Entropy of a five-state model with exclusions on the square lattice

Each site of the infinite square lattice is in one of the states a, b, c, d, e. Nearest neighbours may not form the pairs ae, bc, bd, cd, ce, dd or ee, in either order. All allowed configurations have weight 1. Bound κ = lim Z^(1/N), where Z sums these weights on a rectangle of N sites with free boundaries. The entropy per site is ln κ.

Bounds are rounded outwards (lower ones down, upper ones up), and the gaps between them come from the printed numbers.

Let λₙ and μₙ be the growth factors of Z per row on an open strip and on a cylinder, with rows of n sites. Building Z column by column instead uses a matrix S that is symmetric, because the weights are mirror symmetric. Rayleigh's principle for S, with half of a strip as trial vector, gives κ^(n−m) ≥ λₙ/λₘ for odd m < n, and tr Sⁿ gives κⁿ ≤ μₙ for even n (Calkin–Wilf).

Each growth factor is the top eigenvalue of a transfer matrix T. Rows equivalent under spatial symmetry form one class. Entry (i, j) sums the weights of all rows of class j that can follow one of class i. Rows that are forbidden, or that nothing can follow, are left out.

Strip of 1, on a, b, c, d, e: T = [1 1 1 1 0; 1 1 0 0 1; 1 0 1 0 0; 1 0 0 0 1; 0 1 0 1 0] has the characteristic factor x⁴ − 3x³ − 2x² + 8x − 3, so λ₁ ≈ 2.8448.
Strip of 2, on aa, ab, ac, ad, bb, be, cc, de: T = [1 2 2 2 1 0 1 0; 1 2 1 1 1 1 0 1; 1 1 2 1 0 0 1 0; 1 1 1 1 0 1 0 1; 1 2 0 0 1 2 0 0; 0 1 0 1 1 1 0 1; 1 0 2 0 0 0 1 0; 0 1 0 1 0 1 0 1] maps (58, 50, 38, 36, 39, 27, 25, 21) to (370, 319, 245, 230, 251, 173, 159, 134), so 159/25 ≤ λ₂ ≤ 245/38. Numerically, λ₂ ≈ 6.3980. Closing it changes nothing, so μ₂ = λ₂.
Cylinder of 3, on aaa, aab, aac, aad, abb, acc, bbb, bbe, ccc: T = [1 3 3 3 3 3 1 0 1; 1 3 2 2 3 1 1 1 0; 1 2 3 2 1 3 0 0 1; 1 2 2 2 1 1 0 1 0; 1 3 1 1 3 0 1 2 0; 1 1 3 1 0 3 0 0 1; 1 3 0 0 3 0 1 3 0; 0 1 0 1 2 0 1 2 0; 1 0 3 0 0 3 0 0 1] maps (52, 41, 38, 29, 34, 29, 30, 17, 23) to (618, 487, 450, 348, 408, 346, 358, 202, 276), so 450/38 ≤ μ₃ ≤ 276/23. Numerically, μ₃ ≈ 11.915.

Each eigenvalue lies between a Rayleigh quotient and the largest ratio (Tv)ᵢ/vᵢ of a positive vector (Collatz–Wielandt), and what follows uses those enclosures unrounded, or the exact values. The table takes the best m, and gives the least gap so far in ln κ over the entropy, Δ ≈ 0.832 per site. The time at n = 5 includes finding μ₅.
n | m | κ ≥ | κ ≤ | gap/Δ | time
2 | 1 | 2.2490 | 2.5295 | 14% | <0.01 s
3 | 1 | 2.2685 | – | 13% | <0.01 s
4 | 3 | 2.2937 | 2.3255 | 1.7% | 0.02 s
5 | 3 | 2.2946 | – | 1.6% | 0.07 s
6 | 5 | 2.2961 | 2.3029 | 0.36% | 0.6 s
7 | 5 | 2.2962 | – | 0.35% | 0.8 s
8 | 7 | 2.2964 | 2.2983 | 0.099% | 17 s

Parity matters here: μ₃^(1/3) = 2.284 is below κ. The trial vector may also weight the states a, b, c, d, e along each side of the strip: (7, 6, 5, 5, 4) lifts √(λ₃/λ₁) from 2.2685 to 2.2950, and (8, 7, 6, 6, 5) lifts √(λ₅/λ₃) from 2.2946 to 2.2964.

Altogether 0.83134 ≤ ln κ ≤ 0.83217. With activities exp(∓0.1) for state a, μ₈ gives κ ≤ 2.1826 and κ ≤ 2.4302. By convexity, with κ ≥ 2.2964, its share ρ of the sites obeys 0.508 ≤ ρ ≤ 0.567.